Sums of squares for a spin-½ chain with XIZ, YXY and Z terms

Each site n ∈ ℤ has a spin ½, with Pauli matrices Xₙ, Yₙ, Zₙ, and

H = Σₙ [−XₙZₙ₊₂ + YₙXₙ₊₁Yₙ₊₂ + 1.5 Zₙ].

Bound the ground-state energy per site, e, by writing H as a constant plus squares.

Bounds are rounded outwards (lower ones down, upper ones up). Gaps come from the printed numbers.

Term by term, e ≥ −3.5. Anticommuting terms do better: (Y₁X₂Y₃ − X₃Z₅ + 1.5Z₃)² = 4.25, so e ≥ −√4.25 ≥ −2.062.

A square A†A has a nonnegative mean, and a Pauli string's lies in [−1, 1]. Write ≃ for equality once summed over translates.
A = 4 + 3Z₃ − 2X₃Z₅ + 2Y₁X₂Y₃ has A†A = 33 + 24Z₃ − 16X₃Z₅ + 16Y₁X₂Y₃ ≃ 33 + 24Z₁ − 16X₁Z₃ + 16Y₁X₂Y₃.
The summand of H is then ≃ 0.0625 A†A − 2.0625, so e ≥ −2.0625. That does no better than the anticommuting sets.

Matrix-product states of bond dimension χ give e ≤ −1.826 (χ = 2), −1.918 (χ = 4) and −1.919 (χ = 8 to 32). The best product state found has −1.742, which puts the correlation energy at about 0.177. Gaps to −1.919 below are fractions of that.

A semidefinite program finds the best squares built from all strings, of limited length, in a window of sites, with leftover terms of H bounded by their size:

most factors | most sites spanned | window | strings | e ≥ | gap | time
1 | 1 | 4 | 13 | −2.803 | 499% | 0.02 s
1 | 1 | 12 | 37 | −2.773 | 482% | 0.04 s
2 | 2 | 4 | 40 | −2.075 | 88% | 0.03 s
2 | 2 | 10 | 112 | −2.005 | 49% | 0.4 s
2 | 3 | 6 | 100 | −1.942 | 13% | 0.3 s
3 | 3 | 4 | 112 | −2.059 | 79% | 0.2 s
3 | 3 | 6 | 208 | −1.930 | 6.2% | 3 s
2 | 3 | 10 | 184 | −1.933 | 7.9% | 3 s

So −1.930 ≤ e ≤ −1.919. The lower bound comes from the row (3, 3, 6), by a separate certificate that is not printed. The row (2, 3, 6) falls from −1.942 to −1.959 when the squares may not use Yₙ anywhere, −1.957 without Xₙ, −1.950 without XₙYₙ₊₂, −1.950 without XₙYₙ₊₁, −1.949 without YₙYₙ₊₂, −1.946 without YₙXₙ₊₁, −1.946 without YₙYₙ₊₁ and −1.945 without YₙZₙ₊₁. Other strings, which it uses no more than these, were not tested.

uncertified mean | best row's optimum | trial state
XₙZₙ₊₂ | 0.493 | 0.488
YₙXₙ₊₁Yₙ₊₂ | −0.295 | −0.261
Zₙ | −0.761 | −0.780